Weighted clusters for the spin-1/2 Heisenberg model on the breathing kagome lattice, J = (1, 0.6)

Spins 1/2 sit on the infinite breathing kagome lattice. Its 2D cell has three sites (A1 to A3), and A2(1,−1) is A2 shifted by (1,−1) cells. Each cell's six bonds form two symmetry classes:
class 1, J₁ = 1: A1–A2, A1–A3, A2–A3 (making triangles)
class 2, J₂ = 0.6: A1–A2(1,−1), A1–A3(0,−1), A2–A3(−1,0) (making triangles)
H = Σ J Sᵢ·Sⱼ counts each bond once, with ħ = 1. Bound the ground-state energy per site, e.

Bounds are rounded outwards (lower ones down, upper ones up), and a tiny safety margin can shift even round values. Gaps and percentages come from the printed numbers.

Let c₁, c₂ be the means of ⟨S·S⟩ over each class. Then e = c₁ + 0.6 c₂. Adding angular momenta shows 3c₂ ≥ −3/4 on a triangle (A1, A3(0,−1), A2(1,−1)) and 3c₁ ≥ −3/4 on a triangle (A1, A2, A3). Multiplying by 0.2 and 1/3 and summing gives e ≥ −0.4000.

Any state bounds e from above. These repeat a unit along the given cell vectors, perhaps with commuting or disjoint gates on top, so that interval arithmetic can evaluate them on the infinite lattice.
optimized unit | repeated by | e ≤
three unentangled spins | (1,0) (0,1) | −0.2 + 10⁻⁶
three spins with 6 commuting gates exp(−iθSᶻSᶻ), one a bond, in local axes | (1,0) (0,1) | −0.3094
one 15-site cluster | (2,−3) (1,1) | −0.3392
one 15-site cluster joined by four 3-site gates | (2,−3) (1,1) | −0.3408

For Anderson's cluster bound, spread one cell's total couplings, 3 for c₁ and 1.8 for c₂, over the matching terms in a cluster, to make an operator W. Averaged over its symmetry copies, ⟨W⟩ = 3e in the ground state, so e ≥ λ/3 for its lowest eigenvalue λ. The weights can be tuned, and other terms added with weights that cancel over equivalent places, since neither changes that average. These are five of 46 clusters tried with tuned weights, each the best trade-off of bound and simplicity in its size range, except IV, picked as a weaker contrast:
I, A1 with its four neighbours: A1, A2, A3, A3(0,−1), A2(1,−1)
II, a class-2 triangle with five of its six neighbours: A1, A3(0,−1), A2(1,−1), A2, A3, A1(0,−1), A2(0,−1), A1(1,−1)
III, a class-2 triangle with its six neighbours and two further sites: A1, A3(0,−1), A2(1,−1), A2, A3, A1(0,−1), A2(0,−1), A1(1,−1), A3(1,−1), A2(1,−2), A3(0,−2)
IV, a hexagon with its six neighbours: A1, A2, A3(−1,0), A1(−1,0), A2(0,−1), A3(0,−1), A1(−1,1), A2(1,−1), A3(−1,−1), A3, A1(0,−1), A2(−1,0)
V, A1 with its four neighbours and eight further sites: A1, A2, A3, A3(0,−1), A2(1,−1), A2(0,−1), A3(1,−1), A1(0,−1), A1(1,−1), A2(1,0), A3(−1,0), A1(0,1), A1(−1,1)

The table has certified lower bounds on e, with the number of free weights in brackets. The gap is from a row's best bound to the best trial state's energy, relative to that energy's magnitude, 0.3408.
cluster | sites | bonds by class | equal weights | tuned weights | added pair terms | added four-site terms | gap | seconds
I | 5 | 3+3 | −0.4001 | −0.4001 (2) | none free | none free | 17% | <0.1
II | 8 | 7+3 | −0.4715 | −0.3846 (8) | −0.3824 (21) | −0.3794 (159) | 11% | 0.5
III | 11 | 9+6 | −0.4001 | −0.3771 (13) | −0.3743 (41) | not run | 9.8% | 1
IV | 12 | 9+9 | −0.4001 | −0.3785 (2) | −0.3751 (4) | −0.3735 (10) | 9.6% | 1
V | 13 | 9+9 | −0.4001 | −0.3733 (8) | −0.3712 (28) | not run | 8.9% | 3
On V, tuned weights close 45% of the gap from −0.4001 and added pair terms 3.5%.

Number the sites of V from 1 to 13. Each row's terms share its weight evenly.
for | terms | equal weight | mean in a ground state of that W | tuned weight
c₁ | 1–2, 1–3 | 2/3 | −0.169 | 1.225
c₁ | 2–3 | 1/3 | −0.411 | 0.539
c₁ | 4–6, 5–7 | 2/3 | −0.014 | 0.461
c₁ | 4–8, 5–9 | 2/3 | −0.092 | 0.462
c₁ | 6–8, 7–9 | 2/3 | −0.644 | 0.313
c₂ | 1–4, 1–5 | 0.4 | −0.131 | 0.843
c₂ | 2–11, 3–10 | 0.4 | −0.134 | 0.238
c₂ | 2–13, 3–12 | 0.4 | −0.072 | 0.238
c₂ | 4–5 | 0.2 | −0.488 | 0.363
c₂ | 10–12, 11–13 | 0.4 | −0.545 | 0.118
Equal weights let c₁ be −0.644 on 6–8 but −0.014 on the equivalent 4–6. Tuning gives these two terms the weights 0.16 and 0.23, and both means become −0.240 in a mixture of the tuned W's lowest states. For total Sᶻ = 1/2, 3/2, 5/2, 7/2, 9/2, W's lowest levels are −1.1200, −1.1110, −1.1110, −0.9758, −0.6329, and no other sector goes below the least of them. With these rounded weights, interval Cholesky factorization proves W ≥ −1.1201, so e ≥ −0.3734. The table's −0.3733 comes from a separate certificate, with the weights tuned to seven decimals.

The best lower bound is the table's entry for V with added pair terms, whose certificate isn't printed. So −0.3712 ≤ e ≤ −0.3408, which is 0.1408 to 0.1712 below the unentangled state's −0.2. Diagonalizing 18 sites with periods (2,−2) (1,2) gives an uncertified −0.3610.
uncertified mean | optimum of cluster V | best trial state | difference × coefficient in e
c₁ | −0.2392 | −0.2342 | 0.0050
c₂ | −0.2199 | −0.1778 | 0.0253
The last column adds up to 0.0303, which differs from cluster V's gap of 0.0304 owing to rounding.

Retuning cluster V, without added terms, at other values of J₂ gives these bounds, beside its uncertified means:
J₂ | e ≥ | c₁ | c₂
0 | −0.2501 | −0.25 | −0.02
0.2 | −0.2883 | −0.25 | −0.20
0.4 | −0.3297 | −0.24 | −0.21
0.8 | −0.4184 | −0.24 | −0.23
1 | −0.4644 | −0.23 | −0.23
1.4 | −0.5585 | −0.23 | −0.24
Used as a trial state at another J₂, the original ground state has energy e + (c₂)(J₂ − 0.6), which can't be below that row's bound. Since e ≤ −0.3408, J₂ = 1.4 gives c₂ ≥ (−0.5585 + 0.3408)/0.8 ≥ −0.273 and J₂ = 0 gives c₂ ≤ (−0.2501 + 0.3408)/(−0.6) ≤ −0.151.